Bazley's bounds for two particles in a two-dimensional trap, with inverse-quartic repulsion

Two particles in ℝ² have H = ½(p₁² + p₂² + r₁² + r₂²) + V in oscillator units, with V = 30/r⁴ at distance r. E is the lowest level with relative angular momentum 3 (as for polarized fermions) and an unexcited centre of mass.

Bounds are rounded outwards (lower ones down, upper ones up); a tiny safety margin can shift even round values. Gaps and other percentages come from the printed numbers.

Write the state as f(r) times the free r³ exp(−r²/4). On f, H = 5 + K + V, and means ⟨…⟩ have the weight r⁷ exp(−r²/2). Here Krᵏ = k rᵏ − k(k + 6) rᵏ⁻², so Kr² = −16 + 2r². ⟨Krᵏ⟩ = 0 gives ⟨r⁻⁴⟩ = 1/24, ⟨r⁻²⟩ = 1/6, ⟨r²⟩ = 8, ⟨r⁴⟩ = 80, ⟨r⁶⟩ = 960 and ⟨r⁸⟩ = 13440.

K has eigenfunctions f₀ = 1 and f₁ = 1 − (1/8)r², at 0 and 2, and ⟨f₁²⟩ = ⟨1 − (1/4)r² + (1/64)r⁴⟩ = 1 − 2 + 5/4 = 1/4. If P projects on the first n, Schwarz's inequality gives Bazley's V ≥ P(PV⁻¹P)⁻¹P. K plus this smaller operator is an n × n matrix with all other levels untouched, so its levels are lower bounds. V⁻¹ = r⁴/30 needs
⟨f₀|r⁴|f₀⟩ = ⟨r⁴⟩ = 80
⟨f₀|r⁴|f₁⟩ = ⟨r⁴ − (1/8)r⁶⟩ = 80 − 120 = −40
⟨f₁|r⁴|f₁⟩ = ⟨r⁴ − (1/4)r⁶ + (1/64)r⁸⟩ = 80 − 240 + 210 = 50.
Normalized, V⁻¹ ≈ [[2.667, −2.667], [−2.667, 6.667]], which is inverted before rounding.
n = 1 gives the level 30/80 ≈ 0.375 < 2, so E − 5 ≥ 0.375.
For n = 2, inverting and adding K gives [[0.625, 0.250], [0.250, 2.250]], with lowest eigenvalue 1.4375 − √(0.8125² + 0.250²) ≈ 0.587 < 4, so E − 5 ≥ 0.587.

From above, ⟨1/r⁴ − (1/8)/r²⟩ = 1/24 − 1/48 = 1/48 and ⟨1/r⁴ − (1/4)/r² + 1/64⟩ = 1/24 − 1/24 + 1/64 = 1/64 give the Ritz matrix [[1.250, 1.250], [1.250, 3.875]], with lowest eigenvalue 2.5625 − √(1.3125² + 1.250²) ≈ 0.750. Here are the bounds on E − 5, with gaps relative to V's shift of this level, about 0.711.
n | lower | upper | gap
1 | 0.375 | 1.251 | 123%
2 | 0.587 | 0.751 | 23%
4 | 0.694 | 0.713 | 2.7%
8 | 0.71050 | 0.71114 | 0.090%
16 | 0.71089 | 0.71101 | 0.017%
32 | 0.7109520 | 0.7109579 | 0.00083%
The last step divides the gap by 0.017/0.00083 ≈ 20, and 92% of the rest is the lower bound's, measured from the middle of the final enclosure. Inner projections and Rayleigh–Ritz on 24 powers of r, odd ones included (0.25 s), give 0.7109574279 ≤ E − 5 ≤ 0.7109574307. Altogether 5.7109574279 ≤ E ≤ 5.7109574307.